A one-dimensional cluster A₃B₂ with contact forces

The real line holds three bosons A of mass 2 and two bosons B of mass 1. H = Σpᵢ²/2mᵢ + Σgᵢⱼδ(xᵢ − xⱼ) over ten pairs (ħ = 1), where g(AA) = −1, g(AB) = −3 and g(BB) = −2. Is A₃B₂ stable, and where is the bottom E of its spectrum?

Decimal bounds, including those on the margin of stability, are rounded outwards (lower ones down, upper ones up). Percentages come from the printed bounds.

A pair of reduced mass μ has the cusp exp(−κ|x|), with κ = −μg: κ(AA) = 1 × 1 = 1, κ(AB) = 3 × 2/3 = 2 and κ(BB) = 2 × 1/2 = 1. So A₂ is bound at −½ × 1 × 1 = −1/2, AB is bound at −½ × 2 × 3 = −3 and B₂ is bound at −½ × 1 × 2 = −1.

Hall–Post: the internal kinetic energy is the sum of the pairs' relative ones with weights (mᵢ + mⱼ)/8, and each weight divides that pair's energy. That gives E ≥ −3 × (1/2)/(1/2) − 6 × 3/(3/8) − 1/(1/4) = −55.

Barta: E is at least the least Hψ/ψ of any positive ψ. The product ψ of the ten cusps cancels every δ, and decays in each gap at the rate a = Σκ of the pairs spanning it. With vᵢ = −∂ᵢ ln ψ/mᵢ, the six orderings up to reflection have
ordering | a | v | Hψ/ψ = −Σ½mv² | probability
AAABB | 6, 10, 12, 7 | −3, −2, −1, 5, 7 | −9 − 4 − 1 − 25/2 − 49/2 = −51 | 0.1456
AABAB | 6, 10, 9, 7 | −3, −2, 1, 1, 7 | −9 − 4 − 1/2 − 1 − 49/2 = −39 | 0.1941
AABBA | 6, 10, 9, 6 | −3, −2, 1, 3, 3 | −9 − 4 − 1/2 − 9/2 − 9 = −27 | 0.2264
ABAAB | 6, 9, 9, 7 | −3, −3, 0, 1, 7 | −9 − 9/2 − 1 − 49/2 = −39 | 0.2157
ABABA | 6, 9, 9, 6 | −3, −3, 0, 3, 3 | −9 − 9/2 − 9/2 − 9 = −27 | 0.1258
BAAAB | 7, 9, 9, 7 | −7, −1, 0, 1, 7 | −49/2 − 1 − 1 − 49/2 = −51 | 0.0924
The least value, in AAABB and BAAAB, proves E ≥ −51. The probabilities go as 1/Πa, halved for ABABA and BAAAB with no separate mirror image, and averaging with their unrounded values gives E ≤ −29313/779 ≤ −37.6290.

The v need not be a gradient. Squaring ∂ᵢ + mᵢvᵢ proves E ≥ −max Σ½mv² whenever the separation speeds of two neighbours, before and after their exchange, add up to at least −2g: 2 for AA, 6 for AB and 4 for BB. The optimum rounds to this, with v reversed and negated in mirror images.
ordering | v | Σ½mv²
AAABB | −2.73, −1.73, −0.73, 4.18, 6.18 | 38.8111
AABAB | −3.18, −2.18, 0.7, 1.79, 6.42 | 38.9221
AABBA | −3.44, −2.44, 0.75, 2.75, 4.12 | 38.8241
ABAAB | −3.63, −2.7, 0.42, 1.42, 6.29 | 38.79675
ABABA | −3.94, −2.81, 0, 2.81, 3.94 | 38.9433
BAAAB | −6.07, −1, 0, 1, 6.07 | 38.8449
In ABAAB, for instance, AB has 0.93 + 5.07 = 6 with BAAAB, BA has 3.12 + 2.88 = 6 with AABAB, AA has 2 × 1 = 2 and AB has 4.87 + 1.13 = 6 with ABABA. Hence E ≥ −38.9433.

For an upper bound, let the rate in a gap depend freely on the two groups that it separates: a = 6.8 for A–A₂B₂, 6.4 for B–A₃B, 10.5 for A₂–AB₂, 9.5 for AB–A₂B and 11.1 for B₂–A₃.
ordering | probability, rounded to sum to 1 | v | Σ½mv² | contacts Σga
AAABB | 0.1709 | −3.4, −1.85, −0.3, 4.7, 6.4 | 46.60 | −6.8 − 10.5 − 33.3 − 12.8 = −63.4
AABAB | 0.1996 | −3.4, −1.85, 1, 1.55, 6.4 | 38.37 | −6.8 − 31.5 − 28.5 − 19.2 = −86
AABBA | 0.1879 | −3.4, −1.85, 1, 2.7, 3.4 | 30.69 | −6.8 − 31.5 − 19 − 20.4 = −77.7
ABAAB | 0.2206 | −3.4, −2.7, 0, 1.55, 6.4 | 38.09 | −20.4 − 28.5 − 9.5 − 19.2 = −77.6
ABABA | 0.1038 | −3.4, −2.7, 0, 2.7, 3.4 | 30.41 | −20.4 − 28.5 − 28.5 − 20.4 = −97.8
BAAAB | 0.1172 | −6.4, −1.55, 0, 1.55, 6.4 | 45.77 | −19.2 − 9.5 − 9.5 − 19.2 = −57.4
The unrounded entries give E ≤ −38.2899, and sums of 3, 8 and 24 such functions, with identical particles told apart and then symmetrized, give −38.3715, −38.4623 and −38.4931 (7.7 s).

Against E ≤ −38.4931, relative gaps are 43% for Hall–Post, 32% for Barta and 0.92% for the unrounded v, whose bound is −38.8488 (20 ms). Uncertified, the optimum's multipliers (and the trial state) give probability 0.220 (0.221) to ABAAB, 0.205 (0.204) to AABAB and 0.197 (0.182) to AAABB, the trial state's three likeliest orderings, while ⟨δ⟩ is 3.12 (3.23) for AA, 3.47 (3.41) for AB and 2.97 (2.93) for BB.

The same bound on the fragments gives thresholds of at least −21.5609 for A + A₂B₂, at least −16.6094 for B + A₃B, at least −11.4162 for AB + A₂B, −19/2 for A₂ + AB₂ and −3 for B₂ + A₃. So A₃B₂ is stable, by at least 16.9322, or about 44% of |E|.